Ground-state energy of a 3:2 mixture of point ions with Z = 1 and 26 in 2 dimensions

Classical point ions of the species P and Q, with charges Z = 1 and 26, fill a plane in the proportions 3:2. The pair energy is Z_i Z_j/r. A rigid background of charge density −1 neutralizes them, so a formula unit takes the area 55. Bound E₀, the infimum of the energy per formula unit P₃Q₂ over all periodic arrangements, with any cell.

Bounds are rounded outwards (lower ones down, upper ones up). Gaps and other differences come from the printed bounds.

Write 1/r = ∫ exp(−τr²) dτ/√(πτ). Each Gaussian is nonnegative and so is its transform, so it contributes at least the larger of 0 and ½[55π/τ − 1355], from the mean density and ΣZ² = 1355, before the background removes the first term. They cross at τ = (11/271)π. Integrating gives Onsager's smearing bound, E₀ ≥ −2 × 1355 × √(11/271) ≥ −546.0.

Neutral crystals can coexist as thick slabs, and their energies add. The table gives Ewald energies per particle. It has the pure crystals and the best compounds tried (overall or for this composition), whose free parameters are tuned within a range.
formula | structure type | if unmixed | change | value, at most
P | triangular | – | – | −1.96051
Q | triangular | – | – | −259.91441
PQ | honeycomb | −130.93746 | −0.37 | −131.30718
P₂Q | centred honeycomb | −87.94514 | −0.58 | −88.52527
P₂Q | double rows (b/a = 2) | −87.94514 | −0.52 | −88.46454
P₃Q | centred kagome | −66.44899 | −0.26 | −66.71374
P₄Q | squares in squares | −53.55129 | −0.57 | −54.12530
P₆Q | triangles in triangles | −38.81107 | −0.59 | −39.39862
The lowest combination with the right composition is (1/2) Q + (3/2) P₂Q, with E ≤ −528.320. Here P₂Q is p6mm with a = 5.686, Q at (0, 0), P at (1/3, 2/3).

More generally, replace each pair energy by a smooth h_ij(r) that is no larger. If the matrix of Fourier transforms ĥ_ij(k) is positive semidefinite, the sum of h over all pairs and self-pairs is a sum of squares over k, so keeping k = 0 alone gives E₀ ≥ [Σ n_i n_j ∫(h_ij − v_ij)/55 − Σ n_i h_ii(0)]/2, where n = 3, 2 and v_ij is the true pair energy. A semidefinite program takes h_ij as a Gaussian-smoothed pair energy plus a polynomial in r² times a Gaussian, and interval arithmetic verifies it. Its dual is the relaxed optimum, a set of neighbour shells (uncertified, and counted only above 0.02 neighbours) that no crystal need have. The table has the nearest shell of each kind of pair. Gaps are relative to the size of the upper bound.
method | P around P | Q around P | Q around Q | lower bound | gap | seconds (per Gaussian width)
Gaussians | – | – | – | −546.0 | 3.3% | –
degree 3 | 4.9 at 4.17 | 3.11 at 3.31 | – | −529.46 | 0.22% | 0.2
degree 7 | 3.49 at 4.05 | 3.28 at 3.38 | 5.67 at 5.58 | −528.510 | 0.036% | 0.3
degree 15 | 1.92 at 3.81 | 3.17 at 3.34 | 5.67 at 5.59 | −528.458 | 0.026% | 0.7
degree 25 | 2.39 at 3.83 | 3.16 at 3.34 | 5.66 at 5.59 | −528.454 | 0.025% | 1.1
So −528.454 ≤ E₀ ≤ −528.320. For comparison, Q has 6 Q around Q at 5.48; P₂Q has 3 P around P at 3.28, 3 Q around P at 3.28 and 6 Q around Q at 5.69.

Do the species mix? For one species with Z = 1 at density 1, the same method proves an energy ε of at least −1.9605158 per particle. By scaling, a fully separated state, whatever its crystals, has E ≥ Σ n Z^(3/2) ε ≥ −525.711, and the pure crystals above give E ≤ −525.710. The combination above is lower, so mixing saves between 2.609 and 2.744 per formula unit.